Rotational levels of ²⁷Al⁷⁴Ge up to J = 80

For the ⁴Σ⁻ state of ²⁷Al⁷⁴Ge, with electron spin ignored, let ρ = r/(2.467 Å) > 0 be the scaled bond length and z = 1 − 1/ρ. At rotational quantum number J, in cm⁻¹,

H_J = 0.1401(−d²/dρ² + J(J + 1)/ρ²) + V, V = 179000z² − 190000z³ − 173000z⁴ − 369000z⁵ + 6500000z⁶.

The constant B = 0.1401 belongs to the reduced mass 19.767 u. V was fitted to CCSD(T)/def2-TZVPP energies from 2.22 to 2.91 Å (rms error 1 cm⁻¹ about its unrounded minimum) and made to keep a single well outside that range; the rounded numbers define H_J.

Bound the lowest eigenvalue E(J) for J ≤ 80, and the rotational constant B₀ = 0.1401⟨1/ρ²⟩ of the J = 0 state. All claims are about this model, not about experiment.

Bounds, including the coefficients of linear ones, the range of B₀'s percentage change and any figure marked "at least", are rounded outwards (lower ones down, upper ones up). Gaps and percentages come from the printed numbers.

By Sturm's theorem V ≥ 140100(z − 0.00024)² − 0.04 for all z < 1. The right side is Kratzer's potential, 140100/ρ² − 280132.8/ρ + 140032.7. Its 1/ρ² term joins the centrifugal one, leaving a Coulomb problem at any J. With g = 140100/0.1401 = 1000000.00 and n = ½ + √(g + (J + ½)²),

E(J) ≥ 140100·0.99976²·(1 − g/n²) − 0.04.

At J = 0, n = 1000.500125 and E ≥ 139.9; at J = 80, n = 1003.734893 and E ≥ 1040.1. The curve 140000(z − 0.0003)² − 1, also under V and with its own g = 999286.224, gives a lower bound β on the next level when n is raised by 1.

Trial functions ρ^p exp(−bρ) have rational moments. For J = 0 take p = 1128.8 and b = 1127, so that (2257.6 − k)⟨zᵏ⁺¹⟩ = (3.6 − 2k)⟨zᵏ⟩ + k⟨zᵏ⁻¹⟩ and ⟨z⟩ = 0.00159, ⟨z²⟩ = 0.000444275, ⟨z³⟩ = 1.335×10⁻⁶, ⟨z⁴⟩ = 5.897×10⁻⁷, ⟨z⁵⟩ = 1.22×10⁻⁹ and ⟨z⁶⟩ = 1.31×10⁻⁹. The kinetic energy is 0.1401·1127²/2256.6 = 78.8554 and ⟨V⟩ = 79.5253 − 0.2537 − 0.1020 − 0.0004 + 0.0085. The sum ε, rounded up below, is an upper bound, and with the variance σ² Temple's lower bound is ε − σ²/(β − ε).

J | Kratzer's bound | p | b | ε | σ² | β | Temple's bound
0 | 139.9 | 1128.8 | 1127 | 158.033 | 19.1 | 417.9 | 157.959
20 | 198.6 | 1128.2 | 1126 | 216.695 | 19.2 | 476.5 | 216.620
40 | 368.8 | 1127.25 | 1124 | 386.871 | 19.2 | 646.2 | 386.796
60 | 649.8 | 1125 | 1120 | 667.920 | 19.4 | 926.2 | 667.844
80 | 1040.1 | 1122.5 | 1115 | 1058.775 | 19.4 | 1315.4 | 1058.698

At J = 80 the gap between the bounds, relative to the rotational energy 900.7, is 2.1% with Kratzer's curve (200 ms) and 0.0085% with Temple's (70 ms, given β). Mixing in the powers ρ^(p−2) to ρ^(p+2) gives [1058.753280, 1058.753305], or 2.8×10⁻⁶% (3 ms, given β, p and b), and with ρ^(p−4) to ρ^(p+4) the gap is 1.1×10⁻⁷% (7 ms). Those nine functions give 158.012796 ≤ E(0) ≤ 158.012797, 216.673869 ≤ E(20) ≤ 216.673870, 386.850483 ≤ E(40) ≤ 386.850484, 667.899038 ≤ E(60) ≤ 667.899039 and 1058.753300 ≤ E(80) ≤ 1058.753301.

H_J is linear in λ = J(J + 1), so E is a minimum of linear functions and concave in λ. It lies above the chord from λ = 0 to 6480, and below the line given by the J = 0 trial function, whose ⟨1/ρ²⟩ is 2254²/(2257.6·2256.6). For all 81 values of J at once,

158.012 + 0.139003λ ≤ E(J) ≤ 158.033 + 0.139716λ.

At J = 40 (λ = 1640) this reads 385.97692 ≤ E ≤ 387.16724. The chord loses 0.87 there, against 18 for Kratzer's curve.

B₀ is the slope at λ = 0, so it lies between the slopes of the chords on either side. The operator is just as well defined for the unphysical λ = ±¼. Thirteen functions give E ≥ 157.9778673085 at λ = −¼, E ≤ 158.0127961566 at 0 and E ≥ 158.0477249909 at ¼, so 0.139715337 ≤ B₀ ≤ 0.139715393. Zero-point motion thus changes the rotational constant of ²⁷Al⁷⁴Ge by −0.2746% to −0.2745%. Dunham's first-order estimate, with ω = 2√(0.1401·179000) and a₁ = −190000/179000 − 2, is B + 3B²(1 + a₁)/ω = 0.13971674, too high by at least 1.3×10⁻⁶.

Concavity also makes the rigid rotor E(0) + B₀λ an upper bound. Its certified excess, beside the usual centrifugal estimate (0.1401²/179000)λ², is:

J | excess | estimate
20 | [0.019367, 0.019394] | 0.0193429
40 | [0.295464, 0.295559] | 0.294925
60 | [1.47189, 1.47210] | 1.46888
80 | [4.61487, 4.61525] | 4.6044

At J = 80 the estimate is too low by at least 0.010.

Gaps and ratios use the printed bounds unless stated. Intermediate decimals and uncertified values are each rounded from full precision.